A sum of squares for a compass model in a field on an infinite stub chain

Each site has a spin ½ with Pauli matrices X, Y, Z, and a string is a product of these. H is the sum of h over all shifts of the site numbers by multiples of 3. Enclose the ground-state energy per cell, e₀, for
  (a) h = 4X₁X₂ + Z₁Z₃ + 4Y₃Y₄ − Y₁ − Y₂ − Y₃
  (b) h = −3Y₁Y₂ − 3Z₁Z₃ − 3X₃X₄ − 2Y₁ − 2Y₂ − 2Y₃
  (c) h = −X₁X₂ − Y₁Y₃ − Z₃Z₄ − Y₁ − Y₂ − 2Y₃

Bounds are rounded outwards (lower ones down, upper ones up). Unless stated otherwise, percentages come from the rounded numbers as printed.

(a) Giving each term its own lowest eigenvalue, e₀ ≥ −12. The aim is to write the energy as a constant plus squares A†A, whose means cannot be negative. H is unchanged by shifts. Average the ground state over them, and write ≃ between operators that then have equal means. In A†A, two strings with real coefficients leave a cross term only if they commute, and a relative factor i reverses that. Take
  A₁ = 4 + Z₁Z₃ + 4Y₃Y₄ − Y₃ − 2iY₃Z₄X₅
    A₁†A₁ = 38 + 8Z₁Z₃ + 32Y₃Y₄ − 8Y₃ − 4Z₁X₃Z₄X₅ − 8Y₄ + 16X₄X₅ ≃ 38 + 8Z₁Z₃ + 32Y₃Y₄ − 8Y₃ − 4Z₁X₃Z₄X₅ − 8Y₁ + 16X₁X₂
  A₂ = 4 + 4X₄X₅ − 2Y₅ − iZ₁X₃Y₄
    A₂†A₂ = 37 + 32X₄X₅ − 16Y₅ + 8Z₁X₃Z₄X₅ ≃ 37 + 32X₁X₂ − 16Y₂ + 8Z₁X₃Z₄X₅
Let W = 2A₁†A₁ + A₂†A₂, and compare it with the energy term by term:
operator | coefficient in W | in 16h
X₁X₂ | 2·16 + 32 = 64 | 64
Z₁Z₃ | 2·8 = 16 | 16
Y₃Y₄ | 2·32 = 64 | 64
Y₁ | 2·(−8) = −16 | −16
Y₂ | −16 | −16
Y₃ | 2·(−8) = −16 | −16
Z₁X₃Z₄X₅ | 2·(−4) + 8 = 0 | 0
1 | 2·38 + 37 = 113 | 0
So 16h ≃ W − 113. As ⟨W⟩ ≥ 0, e₀ ≥ −113/16 = −7.0625.

For an upper bound, start from the uniform mixture with Y₂ = Y₃ = 1, Y₃Y₄ = −1, repeated every three sites. With c = cos θ and s = sin θ, U = exp(iθG/2) has U†PU = cP + i·sPG if P anticommutes with G. Apply U, with all its repeats, for
  G = X₁Z₂, c₁ = 21/29, s₁ = −20/29
Only products of the fixed strings have nonzero means in the starting state, so ⟨X₁X₂⟩ = s₁ = −20/29, ⟨Z₁Z₃⟩ = 0, ⟨Y₃Y₄⟩ = ⟨Y₁⟩ = −c₁ = −21/29, ⟨Y₂⟩ = c₁ = 21/29, ⟨Y₃⟩ = 1. This gives ⟨h⟩ = 4·(−20/29) + 4·(−21/29) + 21/29 − 21/29 − 1 = −193/29 ≤ −6.6551.

Hence −7.0625 ≤ e₀ ≤ −6.6551, a gap of 6.1% of the trial energy's depth below the spectrum's mean (at 0). A ring of 12 sites gives −6.723 (uncertified). Of the unrounded lower bound's slack in that ring, in shares rounded to add up, the squares in turn hold 48%, 52%.

(b) Term by term, e₀ ≥ −15. Average as before. Take
  A₁ = 5 − 10X₃X₄ + iX₁Z₃ + 2iX₃Z₄ + 6iX₃Z₄Y₅
    A₁†A₁ = 166 − 100X₃X₄ − 20X₁Y₃X₄ − 40Y₄ − 120Y₄Y₅ + 24Y₅ ≃ 166 − 100X₃X₄ − 20X₁Y₃X₄ − 40Y₁ − 120Y₁Y₂ + 24Y₂
  A₂ = 6Y₁ − 5Y₂ − 4iZ₁X₃ + iZ₁Y₃X₄
    A₂†A₂ = 78 − 60Y₁Y₂ + 48X₁X₃ − 12X₁Y₃X₄
  A₃ = 9Z₁ − 10Z₃ + 4iX₁ − 6iX₃ + 4iY₃X₄
    A₃†A₃ = 249 − 180Z₁Z₃ − 72Y₁ − 120Y₃ − 80X₃X₄ − 48X₁X₃ + 32X₁Y₃X₄
Let W = A₁†A₁ + A₂†A₂ + A₃†A₃:
operator | in W | in 60h
Y₁Y₂ | −120 − 60 = −180 | −180
Z₁Z₃ | −180 | −180
X₃X₄ | −100 − 80 = −180 | −180
Y₁ | −40 − 72 = −112 | −120
Y₂ | 24 | −120
Y₃ | −120 | −120
X₁Y₃X₄ | −20 − 12 + 32 = 0 | 0
X₁X₃ | 48 − 48 = 0 | 0
1 | 166 + 78 + 249 = 493 | 0
So 60h ≃ W − 493 − 8Y₁ − 144Y₂. As ⟨W⟩ ≥ 0 and no string's mean exceeds 1 in size, e₀ ≥ (−493 − 8 − 144)/60 = −43/4 = −10.75.

For an upper bound, start from the uniform mixture with Y₁ = Y₁Y₂ = Y₃ = 1, repeated every three sites. Apply U, with all its repeats, in turn for
  G = X₃Z₄, c₁ = 12/13, s₁ = 5/13
  G = X₁Z₃, c₂ = 12/13, s₂ = −5/13
Then ⟨Y₁Y₂⟩ = ⟨Y₁⟩ = ⟨Y₃⟩ = c₁c₂ = 144/169, ⟨Z₁Z₃⟩ = −c₁s₂ = 60/169, ⟨X₃X₄⟩ = s₁c₂ = 60/169, ⟨Y₂⟩ = 1. This gives ⟨h⟩ = −3·(144/169) − 3·(60/169) − 3·(60/169) − 2·(144/169) − 2 − 2·(144/169) = −1706/169 ≤ −10.0946.

Hence −10.75 ≤ e₀ ≤ −10.0946, a gap of 6.5% of the trial energy's depth below the spectrum's mean (at 0). A ring of 12 sites gives −10.148. The squares hold 43%, 24%, 30%, and the leftover terms 3%.

(c) Term by term, e₀ ≥ −7. Average as before. Take
  A₁ = 5 − Y₁Y₃ − 3Z₃Z₄ + 2Y₁ − 6Y₃ − iY₁X₃Z₄
    A₁†A₁ = 76 − 40Y₁Y₃ − 28Z₃Z₄ + 32Y₁ − 64Y₃
  A₂ = 6 − 2X₁X₂ − 5Y₂
    A₂² = 65 − 24X₁X₂ − 60Y₂
  A₃ = 6X₄ − 2X₅ − 6iZ₄ + iZ₃Y₄
    A₃†A₃ = 77 − 24X₄X₅ − 72Y₄ − 12Z₃Z₄ ≃ 77 − 24X₁X₂ − 72Y₁ − 12Z₃Z₄
Let W = 3A₁†A₁ + 2A₂² + 3A₃†A₃:
operator | in W | in 120h
X₁X₂ | 2·(−24) + 3·(−24) = −120 | −120
Y₁Y₃ | 3·(−40) = −120 | −120
Z₃Z₄ | 3·(−28) + 3·(−12) = −120 | −120
Y₁ | 3·32 + 3·(−72) = −120 | −120
Y₂ | 2·(−60) = −120 | −120
Y₃ | 3·(−64) = −192 | −240
1 | 3·76 + 2·65 + 3·77 = 589 | 0
So 120h ≃ W − 589 − 48Y₃. Thus e₀ ≥ (−589 − 48)/120 = −637/120 ≥ −5.3084.

For an upper bound, take the state (unnormalized, with Z = 1 on ↑), repeated every three sites:
  5|↑↑↑⟩ + 7i|↑↑↓⟩ + 6i|↑↓↑⟩ − 4|↑↓↓⟩ + 4i|↓↑↑⟩ − 6|↓↑↓⟩ − 7|↓↓↑⟩ − 5i|↓↓↓⟩ on sites 3, 4 and 5, with ⟨Y₃⟩ = 62/63, ⟨Y₄⟩ = 58/63, ⟨Y₅⟩ = 59/63, ⟨Z₃Z₄⟩ = 11/63, ⟨X₄X₅⟩ = 22/63
A term's mean is the product of its parts' means in the blocks. This gives ⟨h⟩ = −22/63 − (58/63)·(62/63) − 11/63 − 58/63 − 59/63 − 2·(62/63) ≤ −5.2552.

Hence −5.3084 ≤ e₀ ≤ −5.2552, a gap of 1.0% of the trial energy's depth below the spectrum's mean (at 0). A ring of 12 sites gives −5.259. The squares hold 53%, 20%, 11%, and the leftover terms 16%.